Anisotropic two-photon Rabi model: bounds on ⟨σz⟩

A doublet (σz = ±1, σ₊ = σ₋† = |↑⟩⟨↓|) couples to an untruncated oscillator a. In units of a's quantum,
H = a†a + σz + 0.4(a²σ₊ + a†²σ₋) + 0.25(a†²σ₊ + a²σ₋).
Enclose ⟨σz⟩ in the lowest of the states that H connects to |0,↓⟩ (no quanta).

Bounds are rounded outwards (lower ones down, upper ones up), and pivots are rounded down. Widths come from the printed numbers.

a²σ₊ annihilates |0,↓⟩, and a†²σ₊ and a†²σ₋ alternately generate |0,↓⟩, |2,↑⟩, |4,↓⟩, |6,↑⟩, |8,↓⟩, …. In this chain d(n) = ⟨n|H|n⟩ and β(n) = ⟨n−1|H|n⟩², counting sites from 0.
|4j,↓⟩: d(2j) = 4j − 1, β(2j) = 0.16(4j)(4j−1).
|4j+2,↑⟩: d(2j+1) = (4j+2) + 1 = 4j + 3, β(2j+1) = 0.0625(4j+2)(4j+1).
Thus d = −1, 3, 3, 7, 7, 11, 11, 15, … and β = 0, 0.125, 1.92, 1.875, 8.96, 5.625, 21.12, 11.375, ….

The lowest state is a trial state for H + εσz, whose lowest level therefore obeys E(ε) ≤ E(0) + ε⟨σz⟩. So E(0) is needed from above, and E(±ε) from below. The state ψ = (200, −20, 7, −1) has Σψ² = 40450 and Σdψ² = −40000 + 1200 + 147 + 7 = −38646, and the links subtract 2(4000√0.125 + 140√1.92 + 7√1.875) ≥ 3235.5, so ⟨H⟩ ≤ (−38646 − 3235.5)/40450 ≤ −1.0353. Its own value of σz, (−40000 + 400 − 49 + 1)/40450 ≈ −0.980, is no bound.

For ε = 0.05, d(2j) = 4j − 1.05 and d(2j+1) = 4j + 3.05. For any weight q > 0, a link can lower the energy by at most qψ(n)² + (β/q)ψ(n−1)², by a completed square. So H ≥ diag R, with R(n) = d(n) − q(n) − β(n+1)/q(n+1) and q(0) = 0. The weights q(2j) = 0.625(4j) and q(2j+1) = 0.625(4j+2) give
R(2j) = 4j − 1.05 − 0.625(4j) − 0.1(4j+1) = 1.1j − 1.15,
R(2j+1) = 4j + 3.05 − 0.625(4j+2) − 0.256(4j+3) = 0.476j + 1.032.
Beyond site 3, R(n) ≥ R(4) = 1.05 ≥ x = −1.0847, so there the pivots of H − x, eliminated inwards by p(n) = d(n) − x − β(n+1)/p(n+1), are at least q(n). From q(4) = 5, rounding down:
p(3): 8.1347 − 8.96/5 → 6.3427
p(2): 4.0347 − 1.875/6.3427 → 3.739
p(1): 4.1347 − 1.92/3.739 → 3.6211
p(0): 0.0347 − 0.125/3.6211 → 0.0001
All are positive, so E(0.05) ≥ −1.0847.

For ε = −0.05, d(2j) = 4j − 0.95 and d(2j+1) = 4j + 2.95. The same q gives R(2j) = 1.1j − 1.05 and R(2j+1) = 0.476j + 0.932. Beyond site 3, R(n) ≥ R(4) = 1.15 ≥ x = −0.9867, and from q(4) = 5:
p(3): 7.9367 − 8.96/5 → 6.1447
p(2): 4.0367 − 1.875/6.1447 → 3.7315
p(1): 3.9367 − 1.92/3.7315 → 3.4221
p(0): 0.0367 − 0.125/3.4221 → 0.0001
So E(−0.05) ≥ −0.9867.

Hence ⟨σz⟩ ≥ (−1.0847 + 1.0353)/0.05 = −0.988 and ⟨σz⟩ ≤ (−1.0353 + 0.9867)/0.05 = −0.972. With more digits in the energies:
last site kept | ε | lower | upper | width/range of σz
1 | ±0.1 | −1.06 | −0.90 | 0.080
1 | ±0.01 | −1.70 | −0.25 | 0.73
1 | ±0.001 | −8.2 | 6.3 | 7.3
3 | ±0.1 | −0.9820 | −0.9778 | 0.0021
3 | ±0.01 | −0.990 | −0.970 | 0.010
3 | ±0.001 | −1.07 | −0.88 | 0.095
9 | ±0.1 | −0.9811 | −0.9788 | 0.0012
9 | ±0.01 | −0.98012 | −0.97988 | 1.2e-4
9 | ±0.001 | −0.980012 | −0.979988 | 1.2e-5

The curvature −E″(0) ≈ 0.022 adds about 0.022|ε| to the width at small ε, while errors in the energies are divided by |ε|. From the row with last site 9 and ε = ±0.001, −0.980012 ≤ ⟨σz⟩ ≤ −0.979988.